Sturmian bounds for LiH₄⁶⁺ as a piece of the square lattice

Nuclei 1–5, of charges 1, 1, 3, 1, 1, are fixed in the xy plane at (0,0), (0,1), (1,1), (1,2) and (2,2), in units of 2. An electron in ℝ³, at distances r₁, …, r₅ from them, has H = −½Δ − 1/r₁ − 1/r₂ − 3/r₃ − 1/r₄ − 1/r₅ in atomic units. We enclose its ground energy E.

Bounds are rounded outwards (lower ones down, upper ones up), and the ratios Mv/v up for E's lower bound and down for its upper one. Gaps and percentages of −E come from the printed bounds.

The point group C₂v makes the sites within {1,5} and {2,4} equivalent. The table gives the distances Rᵢⱼ, the potential of the other charges Zⱼ, and ⟨H⟩ (rounded up) in each nucleus's own 1s orbital. Distances, overlaps and matrices are shown rounded, but used unrounded.
site | to 1 | to 2 | to 3 | to 4 | to 5 | Σ Zⱼ/Rᵢⱼ | 1s energy
1 | 0 | 2 | 2.83 | 4.47 | 5.66 | 1.96 | −2.41
2 | 2 | 0 | 2 | 2.83 | 4.47 | 2.58 | −2.96
3 | 2.83 | 2 | 0 | 2 | 2.83 | 1.71 | −6.20
Site 3 gives E ≤ −6.20, and merging all 7 units of charge gives E ≥ −24.5.

In the inner product of −½Δ + k²/2, k/rᵢ = Σₙ Pᵢₙ/n, where Pᵢₙ projects on the n² Sturmians of shell n about site i (hydrogen orbitals, all with exponent k). So H ≥ −k²/2 exactly when K = Σ ZᵢPᵢₙ/n is at most k (Birman–Schwinger). Past shell N, replacing 1/n by 1/(N+1) raises K and gives a lower bound on E, while replacing it by 0 gives an upper bound. As Σₙ Pᵢₙ = 1, either leaves a finite matrix.

For N = 1, K ≤ 3.5 + ½Σ ZᵢPᵢ₁, and that sum's nonzero eigenvalues are those of Mᵢⱼ = S(Rᵢⱼ)Zⱼ, with the overlap S(R) = (1+kR)e^(−kR). For a positive v, the top one lies between the least and greatest (Mv)ᵢ/vᵢ (Collatz–Wielandt). At k = 5.1, S(2) = 0.00042 and the rest are under 0.0005. With v = 1 the greatest ratio is 3.001. So K ≤ 3.5 + 3.001/2 ≤ 5.1, and E ≥ −13.005.
For the upper bound, K ≥ Σ ZᵢPᵢ₁. At k = 2.95, S(2) = 0.019, S(2.83) = 0.0022 and the rest are under 0.0005. With v = 1 on {3} alone the least ratio is 3.000. So K reaches 3.000 ≥ 2.95, and E ≤ −4.35125.

More shells, with k tuned, give these bounds in interval arithmetic. Only functions invariant under C₂v are needed, as the ground state is positive.
N | functions | tail 7/(N+1) | lower | upper | gap/(−E) | time
1 | 3 | 7/2 | −12.6 | −4.5 | 132% | 20 ms
2 | 11 | 7/3 | −9.39 | −4.53 | 79% | 9 ms
3 | 27 | 7/4 | −8.01 | −4.69 | 54% | 10 ms
4 | 53 | 7/5 | −7.27 | −5.02 | 37% | 10 ms
6 | 146 | 1 | −6.63 | −5.62 | 16% | 30 ms
8 | 310 | 7/9 | −6.42 | −5.92 | 8.1% | 80 ms
12 | 931 | 7/13 | −6.29 | −6.10 | 3.1% | 0.8 s
15 | 1732 | 7/16 | −6.26 | −6.14 | 2.0% | 3.3 s
From N = 8 to 15 the gap falls like N^−2.3. At N = 15 the printed upper bound still doesn't beat site 3's single orbital, −6.20. An uncertified Ritz calculation in 260 Gaussians gives −6.21.

A cut only misprices the weight beyond it. Here, uncertified, are the N = 15 trial state's weights ⟨Pᵢₙ⟩ in percent, the Gaussians' ⟨1/rᵢ⟩ = −∂E/∂Zᵢ, and the same derivative of the N = 2 lower bound.
site | n=1 | 2 | 3 | 4 | 5 | 6 | 7 | 8 | 9 | n>9 | ⟨1/rᵢ⟩ | at N=2
1 | <0.1 | <0.1 | 0.2 | 1.5 | 7.0 | 16.3 | 18.0 | 10.9 | 8.3 | 37.8 | 0.354 | 1.44
2 | <0.1 | 0.6 | 4.6 | 16.2 | 23.9 | 14.5 | 8.7 | 6.3 | 4.5 | 20.7 | 0.504 | 1.44
3 | 96.6 | 3.4 | <0.1 | <0.1 | <0.1 | <0.1 | <0.1 | <0.1 | <0.1 | <0.1 | 2.99 | 4.33
So ⟨−½Δ⟩ ≈ −6.211 + 2×0.354 + 2×0.504 + 3×2.99 ≈ 4.5. Cutting only some sites from 8 shells to 2 drops the lower bound from −6.415 to −7.856 for {1,5} (23% of −E), −7.648 for {2,4} (20%) and −6.415 for {3} (the same to these digits).

Changing the charge of {3}, at N = 8:
charge | E
0.75 | [−2.135, −2.115]
1.5 | [−2.911, −2.861]
2.25 | [−4.34, −4.12]
3 | [−6.42, −5.92]
3.75 | [−9.12, −8.22]
4.5 | [−12.5, −11.0]
E is concave in it, with slope −⟨1/r₃⟩. So the chords from 3 to 2.25 and 3.75 prove 2.1 ≤ ⟨1/r₃⟩ ≤ 4.27.